Branching on symmetry in a 2-RDM bound: 5 electrons in 5 orbitals of NC···H···NH₂ with H1 1.46 Å from C and 1.13 Å from N4

The reacting complex NC···H···NH₂, with H1 1.46 Å from C and 1.13 Å from N4, in a straight line. Its heavy atoms lie in the xy plane. Bond lengths in Å: C–N3 1.14. We keep 5 electrons in 5 localized ROHF/cc-pVDZ orbitals of the doublet, and freeze the other 18. Filled in the mean field: 1 = σ(H1–C), 2 = πz(C–N3). Half filled: 3 = p(N4). Empty: 4 = πz*(C–N3), 5 = σ*(C–H1–N4).

H = Σ h_pq E_pq + ½ Σ (pq|rs)(E_pq E_rs − δ_qr E_ps), where E_pq = a_p†a_q + b_p†b_q, and a and b annihilate up and down electrons. Our bounds are for this finite model, defined by these rounded integrals, with h_pq = h_qp, (pq|rs) = (qp|rs) = (rs|pq) and all others zero. All energies are in millihartree.
h11 = −2173, h22 = −1823, h33 = −1545, h44 = −1506, h55 = −1230, h13 = −95, h15 = −106, h24 = −173, h35 = −150
(11|11) = 590, (11|22) = 363, (11|33) = 304, (11|44) = 418, (11|55) = 512, (22|22) = 527, (22|33) = 182, (22|44) = 524, (22|55) = 278, (33|33) = 633, (33|44) = 197, (33|55) = 448, (44|44) = 557, (44|55) = 317, (55|55) = 656
(12|12) = 21, (13|13) = 46, (14|14) = 44, (15|15) = 97, (23|23) = 2, (24|24) = 148, (25|25) = 5, (34|34) = 4, (35|35) = 41, (45|45) = 12
(11|13) = 73, (11|15) = 39, (11|24) = 107, (11|35) = 57, (22|13) = 57, (22|15) = 63, (22|24) = −43, (22|35) = 39, (33|13) = −86, (33|15) = −35, (33|24) = 33, (33|35) = −67, (44|13) = 69, (44|15) = 77, (44|24) = −21, (44|35) = 47, (55|13) = −5, (55|15) = −74, (55|24) = 75, (55|35) = 18
(12|14) = 29, (12|23) = 6, (12|25) = 9, (12|34) = 9, (12|45) = 14, (13|15) = 39, (13|24) = 21, (13|35) = 28, (14|23) = 8, (14|25) = 13, (14|34) = 13, (14|45) = 21, (15|24) = 26, (15|35) = 10, (23|25) = 3, (23|34) = 3, (23|45) = 4, (24|35) = 14, (25|34) = 4, (25|45) = 8, (34|45) = 7

We want a narrow window on the energy E of the lowest doublet. Does symmetry help more than further positivity conditions? The variational 2-RDM (two-electron reduced density matrix) lower bound, or bootstrap, is a semidefinite program. Its unknowns are the one- and two-body moments (expectation values), and it minimizes ⟨H⟩ under conditions that the true state meets. The moments that it finds, the minimizer, need not be those of any state. They can be taken real, and averaged over spin rotations and the changes of orbitals' signs that leave H unchanged. For an open shell, averaging over rotations makes the program smaller but the bound weaker. We start with the sum rules ⟨N⟩ = 5, ⟨E_pq N⟩ = 5⟨E_pq⟩ and ⟨S²⟩ = ¾, and with ⟨O†O⟩ ≥ 0 for every O that removes two electrons (the P condition), adds two (Q) or moves one (G). Our plan from the start is to branch on a symmetry. In the first step we compare that with some cheap conditions, and then we set a target for the gap. At each later step we try further conditions, going on to larger ones, up to a limit, if none gains much. We shortlist them by their results, and from that list keep the cheapest that meets the target, or else the cheapest that gains at least nine tenths as much as the best.

For orbital 1, say, α1 = a1†a1, β1 = b1†b1, α1′ = 1 − α1, n1 = E11, m1 = 2 − n1, q1 = n1 − 1, S1 is its spin, and z1, s1 and d1 project on zero, single and double occupation. A configuration lists the number of electrons in each orbital. The upper bound comes from a trial state, here the lowest doublet eigenvector, at −6122.335. Its main configurations, with their weights rounded down, are 22100 96.2%, 20120 2.6%, 02102 0.27%, 12101 0.21%, 11210 0.12%, 12200 0.12%. Numbers are computed in floating point unless they are called proved. Proved bounds are rounded outwards. Unproved energies and gains can be off by 1 in their last digit, as we round them so that they add up. Working uses the printed numbers, an expectation value given without working uses the unrounded moments, and a 0 may be a small number rounded.

Step 1. P, Q and G give −6127.722, which leaves a gap of 5.387. We show a few of the moments, rounded, in units of 10⁻⁴. We mostly pick ones that differ a lot from the trial state's, or that a test below depends on.
moment | meaning | trial state | minimizer
d5 | σ*(C–H1–N4) doubly occupied | 29 | 70
q3 | excess electrons in p(N4) | 34 | 131
s3 | p(N4) singly occupied | 9961 | 9858
S2·S3 | spin correlation of πz(C–N3) and p(N4) | −3 | 82
S3·S5 | spin correlation of p(N4) and σ*(C–H1–N4) | −17 | −61
E51 | an electron from σ(H1–C) to σ*(C–H1–N4) | −186 | −183
E51² | a pair from σ(H1–C) to σ*(C–H1–N4) | −1059 | −1468
Against the trial state, the minimizer changes the terms of H that move no electrons by +8.69. Among the others, it saves most on moving a pair from σ(H1–C) to σ*(C–H1–N4) (−3.97), then an electron from σ(H1–C) to σ*(C–H1–N4) (−2.06), then a pair from σ(H1–C) to πz*(C–N3) (−1.78).

To find the numbered tests, we scan thousands of simple inequalities at the minimizer, and pick a few that it breaks, favouring short ones with a large estimated gain.

(1) W = 2 S3·S5 − S2·S5 vanishes unless σ*(C–H1–N4) has an unpaired electron. If only orbital 3 has one too, W ≥ −3/2, and if only 2 has, W ≥ −¼. If both have, W is ¼ in the quartet and −¼ ± ½√7 in the doublets. So, rounding down, W ≥ −(13/8) s5.
⟨(13/8) s5 + 2 S3·S5 − S2·S5⟩ = (13/8)(20) + 2(−61) − 5 = −94.5, which is impossible. The trial state gives 39. Mixing in 94.5/133.5 ≈ 71% of the trial state would repair it, so alone it can close at most that much of the gap.

Erdahl's T1 condition is ⟨O†O + OO†⟩ ≥ 0 for any sum O of products of three annihilators. The three-body terms cancel. T2 is like T1, but for products of a creator followed by two annihilators. Braces limit O to some orbitals. Three sets in braces give the orbitals for each of O's three factors. Doublet or quartet limits O to that spin.
A condition's cost is its number of Lagrange multipliers: one for an equation or inequality, and r(r + 1)/2 for each spin block with r rows, which makes 1000 for P, Q and G. Its least eigenvalue is that of its matrix at the current minimizer, in the moments' units, with a row for each distinct product of operators. Its gain is the rise in the bound when we add it and solve again.
To search for good orbitals for a type of condition, we estimate the gains of many choices, solve with up to three of the most promising, and list the best. Other candidates may just take the orbitals of a numbered test. In all we solve with 7 conditions, and list 5.
condition | cost | least eigenvalue | gain
(1) alone | 1 | – | 0.370
T2 on {3,5}†{2}{4} | 13 | −62 | 0.840
doublet T1 on {3}{1,5}{1,3,5} | 21 | −46 | 1.357
T1 on {1,3,5} | 37 | −46 | 2.215
(1) for every choice of orbitals | 60 | – | 0.485

Now consider symmetry. Every term of H changes the number of electrons in {2,4} by an even amount, so an eigenstate can be taken to have a definite parity there, which is that of the number of singly occupied orbitals.
{2,4} is even in the trial state, which requires −s2 + s4 = 0. The minimizer has ⟨−s2 + s4⟩ = −91 + 4 = −87, which shows that it mixes in the other parity.

We can ask that a few orbitals have a positive reduced density matrix, with only the electron numbers and spins that the other orbitals can complete. Its higher moments are new unknowns, shared with any other condition on those orbitals.
We can add the density matrix of such a set with both parities, or branch: solve once with only its even states and once with only its odd ones, and take the lower of the two bounds.
orbitals | both parities | even | odd | gain
{2,4} | −6127.549 | −6126.956 | −5923.268 | 0.766
As planned, we branch on {2,4}, which gains less than the best of the conditions above, even though we put a low cap on their cost. The density matrix with both parities already gives 0.173 of that gain. Adding all of T1 instead would gain 4.784 at a cost of 875. The odd branch is already above the trial state, so only the even one needs more work, and its gap is 4.621. We set a target of 0.4. From now on, a density matrix keeps only the states that can occur in that branch.

Step 2.
moment | meaning | trial state | minimizer
m2n4 | holes in πz(C–N3) times electrons in πz*(C–N3) | 1091 | 1206
S2·S3 | spin correlation of πz(C–N3) and p(N4) | −3 | 78
S3·S4 | spin correlation of p(N4) and πz*(C–N3) | 1 | 46
E51 | an electron from σ(H1–C) to σ*(C–H1–N4) | −186 | −183
E51² | a pair from σ(H1–C) to σ*(C–H1–N4) | −1059 | −1395

(2) Let T = S3 + S5, the spin of p(N4) and σ*(C–H1–N4), and R = S − T. They must couple to spin ½, so T·S = ½(S² + T² − R²) is 0 if T² = 0, and otherwise has these ranges: T² = ¾, −¼ to ¾; T² = 2, −½ to 1. So T² − T·S ≥ 0.
⟨T·R⟩ = ⟨S1·S3 + S2·S3 + S3·S4 + S1·S5 + S2·S5 + S4·S5⟩ = −50 + 78 + 46 + (−2) + 3 + (−7) = 68
With T·S = T² + T·R, ⟨T² − T·S⟩ = ⟨−T·R⟩ = −68, which is impossible. The trial state gives 12.9. So alone it can close at most 68/80.9 ≈ 84% of the gap.

(3) X = β3 + α4 − α2′ takes integer values, so X(X − 1) ≥ 0.
⟨½X(X − 1)⟩ = ⟨α2′ − α2′β3 − α2′α4 + β3α4⟩ = 314 − 207 − 303 + 152 = −44, which is impossible. The trial state gives 10.2.

A density matrix has a row for each allowed state. Higher moments are chosen to make the least eigenvalue as large as possible, even where kept conditions share them.
We solve with 13 conditions, and list 10.
condition | cost | least eigenvalue | gain
(2) alone | 1 | – | 0.565
(2) for every choice of orbitals | 10 | – | 0.679
T1 on {2}{4}{1,3} | 13 | −92 | 1.212
T2 on {3,5}†{2}{4} | 13 | −74 | 0.842
(3) for every choice of orbitals | 30 | – | 1.002
density matrix of {2,3,4} | 35 | −26 | 0.858
T1 on {1,3,5} | 37 | −42 | 1.690
T2 on {3,5} | 39 | −25 | 0.262
doublet T2 on {1,3,5}†{2}{2,4} | 45 | −87 | 1.069
quartet T1 | 55 | −36 | 1.147
We keep T1 on {1,3,5}, and the gap falls to 2.931.

Step 3.
moment | meaning | trial state | minimizer
m1m2 | holes in σ(H1–C) times holes in πz(C–N3) | 34 | 92
m2n4 | holes in πz(C–N3) times electrons in πz*(C–N3) | 1091 | 1170
S3·S4 | spin correlation of p(N4) and πz*(C–N3) | 1 | 41
E41² | a pair from σ(H1–C) to πz*(C–N3) | −506 | −722
E51² | a pair from σ(H1–C) to σ*(C–H1–N4) | −1059 | −1214

(4) This tests the amplitude for moving a pair from πz(C–N3) to πz*(C–N3) with the T2 operators u = b1†a2a4, v = b2†a1a4 and w = b4†a1a2, writing (u,v) for ⟨u†v + vu†⟩.
(u,u) = ⟨β1′α2α4 + β1α2′α4′⟩ = ⟨α2′ − β1′α2′ + β1′α4 − α2′α4⟩ = 297 − 29 + 34 − 295 = 7
(v,v) = ⟨α1β2′α4 + α1′β2α4′⟩ = ⟨α1′ − α1′β2′ − α1′α4 + β2′α4⟩ = 92 − 29 − 29 + 290 = 324
(w,w) = ⟨α1α2β4′ + α1′α2′β4⟩ = ⟨1 − α1′ − α2′ − β4 + α1′α2′ + α1′β4 + α2′β4⟩ = 10000 − 92 − 297 − 304 + 17 + 34 + 290 = 9648
(u,v) = ⟨−a2†b2†b1a1⟩ = −46
(u,w) = ⟨a4†b4†b1a1⟩ = −361
(v,w) = ⟨−a4†b4†b2a2⟩ = 1641
For O = 13u − 3v + w, (O,O) = 169(7) + 9(324) + 9648 − 78(−46) + 26(−361) − 6(1641) = −1897, which is impossible. The trial state gives 1090. So alone it can close at most 1897/2987 ≈ 64% of the gap.

(5) The spin of p(N4) can couple to πz*(C–N3) only while that holds one electron, and S3·S4 is −¾ in a singlet and ¼ in a triplet. So S3·S4 ≤ ¼ s4.
⟨¼ s4 − S3·S4⟩ = ¼(18) − 41 = −36.5, which is impossible. The trial state gives 6.8. So alone it can close at most 36.5/43.3 ≈ 84% of the gap.

We solve with 17 conditions, and list 9.
condition | cost | least eigenvalue | gain
(5) alone | 1 | – | 0.028
(4) alone | 1 | – | 0.172
T1 on {2}{4}{1,3} | 13 | −38 | 0.254
T2 on {1,3}†{2}{4} | 13 | −33 | 0.141
density matrix of {1,2,4} | 35 | −4.3 | 0.409
T2 on {1,2} | 39 | −2.7 | 0.030
doublet T2 on {1,3,5}†{2}{2,4} | 45 | −47 | 0.330
T1 on {2}{1,3,4}{1,3,4} | 51 | −38 | 0.708
quartet T1 | 55 | −6.5 | 0.194
We keep T1 on {2}{1,3,4}{1,3,4}, and the gap falls to 2.223.

Step 4.
moment | meaning | trial state | minimizer
d5 | σ*(C–H1–N4) doubly occupied | 29 | 40
m1m2 | holes in σ(H1–C) times holes in πz(C–N3) | 34 | 95
m1n4 | holes in σ(H1–C) times electrons in πz*(C–N3) | 62 | 127
E51² | a pair from σ(H1–C) to σ*(C–H1–N4) | −1059 | −1207
E31E53 | electrons from σ(H1–C) to p(N4) and from p(N4) to σ*(C–H1–N4) | −491 | −618
Against the trial state, the minimizer changes the terms of H that move no electrons by +3.05. Among the others, it saves most on moving a pair from σ(H1–C) to σ*(C–H1–N4) (−1.43), then an electron from σ(H1–C) to σ*(C–H1–N4) (−0.94), then a pair from πz(C–N3) to πz*(C–N3) (−0.81).

(6) This tests the amplitude for moving an electron from σ(H1–C) to σ*(C–H1–N4) with the T2 operators u = b5†a3a5, v = b5†a1a5, w = b1†a3a5 and x = b3†a3a5.
(u,u) = ⟨α3α5β5′ + α3′α5′β5⟩ = ⟨β5 + α3α5 − α3β5 − α5β5⟩ = 1
(v,v) = ⟨α1α5β5′ + α1′α5′β5⟩ = ⟨α5 − α1′α5 + α1′β5 − α5β5⟩ = 18
(w,w) = ⟨β1′α3α5 + β1α3′α5′⟩ = ⟨1 − β1′ − α3 − α5 + β1′α3 + β1′α5 + α3α5⟩ = 4959
(x,x) = ⟨α3β3′α5 + α3′β3α5′⟩ = ⟨β3 − α3β3 + α3α5 − β3α5⟩ = 4957
(u,v) = ⟨a3†a1α5 − a3†a1β5⟩ = −7
(u,w) = ⟨b5†b1 − b5†b1α3 − b5†b1α5⟩ = 57
(u,x) = ⟨b5†b3 − b5†b3α3 − b5†b3α5⟩ = 6
(v,w) = ⟨−a3†b5†b1a1⟩ = 153
(v,x) = ⟨−a3†b5†b3a1⟩ = 235
(w,x) = ⟨b3†b1 − b3†b1α3 − b3†b1α5⟩ = 0
For O = 20u + 18v − w − x, (O,O) = 400(1) + 324(18) + 4959 + 4957 + 720(−7) − 40(57) − 40(6) − 36(153) − 36(235) + 2(0) = −5380, which is impossible. The trial state gives 4561.

We solve with 11 conditions, and list 5.
condition | cost | least eigenvalue | gain
quartet T1 on {1,2,3,4} | 10 | 1.1 | 0.000
density matrix of {1,2,4} | 35 | −1.5 | 0.166
density matrix of {1,3,5} | 49 | −3.0 | 0.641
doublet T2 on {2,4}†{5}{1,3,5} | 55 | −12 | 0.137
T1 on {2,3}{2,3}{1,3,4} | 58 | −17 | 0.170
We keep the density matrix of {1,3,5}, and the gap falls to 1.582.

Step 5.
moment | meaning | trial state | minimizer
z2 | πz(C–N3) empty | 265 | 282
m1m2 | holes in σ(H1–C) times holes in πz(C–N3) | 34 | 94
m1n4 | holes in σ(H1–C) times electrons in πz*(C–N3) | 62 | 122
E51² | a pair from σ(H1–C) to σ*(C–H1–N4) | −1059 | −1157
E41E12 | electrons from σ(H1–C) to πz*(C–N3) and from πz(C–N3) to σ(H1–C) | −11 | −27

(7) This tests the amplitude for moving an electron from πz(C–N3) to πz*(C–N3) with the T2 operators u = b2†a2a4, v = b1†a1a2, w = b1†a2a5 and x = b2†a1a5.
(u,u) = ⟨α2β2′α4 + α2′β2α4′⟩ = ⟨α2′ − α2′β2′ − α2′α4 + β2′α4⟩ = 293 − 282 − 289 + 286 = 8
(v,v) = ⟨α1β1′α2 + α1′β1α2′⟩ = ⟨β1′ − α1′β1′ + α1′α2′ − β1′α2′⟩ = 82 − 54 + 18 − 29 = 17
(w,w) = ⟨β1′α2α5 + β1α2′α5′⟩ = ⟨α2′ − β1′α2′ + β1′α5 − α2′α5⟩ = 293 − 29 + 51 − 12 = 303
(x,x) = ⟨α1β2′α5 + α1′β2α5′⟩ = ⟨α1′ − α1′β2′ − α1′α5 + β2′α5⟩ = 82 − 29 − 49 + 16 = 20
(u,v) = ⟨a4†b1†b2a1⟩ = −13
(u,w) = ⟨−a5†b2†b1a4⟩ = 51
(u,x) = ⟨a1†a5†a4a2⟩ = −8
(v,w) = ⟨−a5†a1β1′ + a5†a1α2′⟩ = −14 + 5 = −9
(v,x) = ⟨−a5†b1†b2a2⟩ = −3
(w,x) = ⟨−a2†b2†b1a1⟩ = −38
For O = 8u + 4v − w + x, (O,O) = 64(8) + 16(17) + 303 + 20 + 64(−13) − 16(51) + 16(−8) − 8(−9) + 8(−3) − 2(−38) = −545, which is impossible. The trial state gives 452.

We solve with 34 conditions, and list 12. From a long list like this one we also drop some at random, but never the best of all.
condition | cost | least eigenvalue | gain
(7) with any coefficients | 10 | −6.5 | 0.081
doublet T2 on {1,3,5}†{2}{2,4} | 45 | −18 | 0.098
T2 on {1,3,5}†{2}{2,4} | 51 | −18 | 0.098
quartet T1 | 55 | −2.8 | 0.034
T1 on {2,3}{2,3}{1,3,4} | 58 | −9.4 | 0.045
T1 on {5}{2,4}{1,3,5} | 65 | −9.8 | 0.240
T2 on {2,4}†{3,5}{1,3,5} | 157 | −20 | 0.283
T1 on {1,2,4,5} | 220 | −17 | 0.347
density matrices of {1,2,4}, {1,2,5}, {1,4,5} and {2,3,4} | 264 | −2.9 | 0.317
quartet T2 on {1,3,4,5}†{1,4,5}{2,4,5} | 300 | −10 | 0.190
all of T1 | 875 | −32 | 1.160
T2 on {2,4}†{1,3,5}{1,2,3,4,5} | 1074 | −36 | 0.579
We keep all of T1, and the gap falls to 0.422.

Step 6.
moment | meaning | trial state | minimizer
m2q3 | holes in πz(C–N3) times excess electrons in p(N4) | 14 | 25
q3n4 | excess electrons in p(N4) times electrons in πz*(C–N3) | 12 | 22
S3·S5 | spin correlation of p(N4) and σ*(C–H1–N4) | −17 | −20
E51² | a pair from σ(H1–C) to σ*(C–H1–N4) | −1059 | −1090
E41E32 | electrons from σ(H1–C) to πz*(C–N3) and from πz(C–N3) to p(N4) | −126 | −185

T2′ extends T2 by letting each of its two squares add its own single annihilators, on any of the same orbitals, to O.
We solve with 12 conditions, and list 7.
condition | cost | least eigenvalue | gain
quartet T1 | 55 | 0.83 | 0.000
density matrix of {1,3,4,5} | 213 | −0.31 | 0.180
T2 on {1,2,3} | 423 | 0.71 | 0.000
doublet T2 on {1,2,3}†{1,3,5}{1,2,3,5} | 1035 | −1.6 | 0.008
T2 on {2,4}†{1,3,5}{1,2,3,4,5} | 1074 | 1.4 | 0.000
T2′ on {1,2,3,5}†{1,3,5}{1,2,3,5} | 2646 | −2.6 | 0.016
T2′ on {1,3,4,5}†{1,2,3,4}{1,2,3,4} | 3075 | −3.0 | 0.168
The last addition has cut the gain of quartet T1 from 0.034 to 0.000. We keep the density matrix of {1,3,4,5}, and the gap falls to 0.242.

That meets the target. Without branching, the same additions and the density matrix of {2,4} with both parities would leave 0.279. For comparison, the even branch would leave 0.567 with all of T1 at a cost of 875, or 0.064 with all of T2′ at a cost of 10455.

For the member of the multiplet with Sz = S, which S₊ annihilates, instead of the average over rotations, P, Q and G alone would cost 2795 and leave an energy gap of 1.863.

For the conditions that we kept, the Lagrange multipliers write H as a constant plus terms with nonnegative expectation values (a sum-of-squares certificate, too long to print). Rounding them and the trial state, checking in exact arithmetic and rounding the result outwards proves that the odd branch is at least −5923.268, and that −6122.577 ≤ E ≤ −6122.334.
Evaluating the certificate in the trial state shows where the remaining gap is, rounded so as to add up: 0.023 in P, 0.019 in Q, 0.095 in G, 0.001 in the density matrix of {1,3,5}, 0.084 in all of T1 and 0.020 in the density matrix of {1,3,4,5}. The other conditions have under 0.001 each.